Ground-state bootstrap of two coupled Kerr oscillators with two-photon driving

Bosonic modes a and b have, with no cut-off on the number of quanta,
  H = a†²a² − 3a†a + 0.5(a†² + a²) + b†²b² − 0.25(a†b†a + a†ab) + 0.5(a†b + b†a).
Bound its lowest eigenvalue E₀ on both sides.

Bounds, including derived ones, are rounded outwards (lower ones down, upper ones up). Widths and growth factors come from the printed numbers.

Means are taken in a ground state, averaged over complex conjugation, so they are real. The equations of motion are
  [a, H] = 2a†a² − 0.25b†a − 0.25ab + a† − 3a + 0.5b
  [b, H] = 2b†b² − 0.25a†a + 0.5a
Stationarity, ⟨[O, H]⟩ = 0, gives
  O = a: 2⟨a†a²⟩ − 0.25⟨ab⟩ − 0.25⟨b†a⟩ − 2⟨a⟩ + 0.5⟨b⟩ = 0
  O = b: 2⟨b†b²⟩ − 0.25⟨a†a⟩ + 0.5⟨a⟩ = 0
  O = a²: 4⟨a†a³⟩ − 0.5⟨a²b⟩ − 0.5⟨b†a²⟩ − 4⟨a²⟩ + 2⟨a†a⟩ + ⟨ab⟩ + 1 = 0
  O = a†b: −2⟨a†b†a²⟩ + 2⟨b†²ab⟩ − 0.25⟨a†a²⟩ + 0.25⟨b†ab⟩ + 0.25⟨b†²a⟩ + 0.5⟨a†a⟩ − ⟨ab⟩ + 3⟨b†a⟩ − 0.5⟨b†b⟩ = 0
  O = ab: 2⟨a†a²b⟩ + 2⟨b†ab²⟩ − 0.25⟨a†a²⟩ − 0.25⟨ab²⟩ − 0.25⟨b†ab⟩ + 0.5⟨a²⟩ − 3⟨ab⟩ + ⟨b†a⟩ + 0.5⟨b²⟩ − 0.25⟨a⟩ = 0
No operator lowers the ground energy, so ⟨O†[H, O]⟩ ≥ 0:
  O = a: −2⟨a†²a²⟩ + 0.5⟨a†ab⟩ − ⟨a²⟩ + 3⟨a†a⟩ − 0.5⟨b†a⟩ ≥ 0
  O = a†: 2⟨a†²a²⟩ − 0.5⟨a†ab⟩ + ⟨a²⟩ + ⟨a†a⟩ + 0.5⟨b†a⟩ − 0.5⟨b⟩ − 3 ≥ 0
  O = b: −2⟨b†²b²⟩ + 0.25⟨a†ab⟩ − 0.5⟨b†a⟩ ≥ 0
  O = b†: 2⟨b†²b²⟩ − 0.25⟨a†ab⟩ + 0.5⟨b†a⟩ + 4⟨b†b⟩ ≥ 0
  O = a†a: −2⟨a²⟩ − 0.5⟨b†a⟩ ≥ 0
  O = a†b: 2⟨a†²b†a²b⟩ − 2⟨a†b†²ab²⟩ + 0.25⟨a†²a²b⟩ − 0.5⟨a†b†ab²⟩ − 0.5⟨a†b†a²⟩ + ⟨b†a²b⟩ + ⟨a†b†ab⟩ + 0.5⟨b†²ab⟩ − 2⟨b†²b²⟩ + 0.5⟨a†ab⟩ − 0.5⟨b†b²⟩ − 0.5⟨b†a⟩ − 3⟨b†b⟩ ≥ 0

By themselves, squares O†O with O above degree 2 add nothing, since their leading terms can't cancel. They count in the rows that impose both ⟨O†O⟩ ≥ 0 and ⟨O†[H, O]⟩ ≥ 0. The table has the least and greatest ⟨H⟩ that the constraints allow, for all O up to a degree, from exactly checked semidefinite duals. The width between them is relative to 1.04, the best upper bound's gain over the best coherent state, whose energy is about −5.057.

constraints | free moments | lower | upper | width | seconds
squares only | 37 | −6.343 | none | — | 0.06
both, degree 2 | 52 | −6.288 | −1.862 | 4.3 | 0.1
both, degree 3 | 121 | −6.144 | −5.521 | 0.60 | 2
both, degree 4 | 229 | −6.1015389 | −6.050 | 0.050 | 27

A trial state with 30 oscillator states a mode gives E₀ ≤ −6.1015370. With constraints left out at degree 3, each bound's distance from the opposite end of the best interval, [−6.1015389, −6.1015370], grows by the factor in brackets:

restriction | lower | upper
O above degree 2 only annihilates | −6.223 (×2.9) | −2.068 (×6.9)
O above degree 2 has at most one creation operator | −6.192 (×2.1) | −2.730 (×5.8)
no O above degree 2 mixes modes | −6.197 (×2.2) | −5.107 (×1.7)
⟨O†[H, O]⟩ ≥ 0 only to degree 2, stationarity kept | −6.171 (×1.6) | −2.877 (×5.6)
⟨O†O⟩ only to degree 2 | −6.228 (×3.0) | −5.222 (×1.5)

With ⟨H⟩ at most the trial state's energy, the constraints bound other means, beside uncertified values.

mean of | certified at degree 3 | an optimum with squares only
a†a | [2.43, 2.61] | 2.56
b†b | [0.854, 0.904] | 0.89
a†²a² | [4.29, 5.02] | 4.66
a† + a | [−0.56, −0.28] | −0.38
a†² + a² | [−3.68, −3.09] | −3.61
a†b + b†a | [−2.22, −1.97] | −2.05
a†b† + ab | [1.12, 1.59] | 1.42
a†b†ab | [2.02, 2.24] | 2.20

The best coherent state, rounded to a = −0.1 + 1.5i and b = 0.5 − 0.6i, gives E₀ ≤ −5.055. On the Fock states |2, 0⟩, |2, 1⟩, |2, 2⟩, |3, 0⟩, |4, 1⟩,
  H = [−4, −0.5, 0, 0, 0; −0.5, −4, −0.5√2, 0.5√3, √3; 0, −0.5√2, −2, 0, 0; 0, 0.5√3, 0, −3, 0; 0, √3, 0, 0, 0],
and the vector (0.4, 1, 0.22, −0.38, −0.33) gives E₀ ≤ −5.25. The ratio ⟨a†²a²⟩/⟨a†a⟩² is in [0.62, 0.86], so the number distribution is narrower than Poisson's.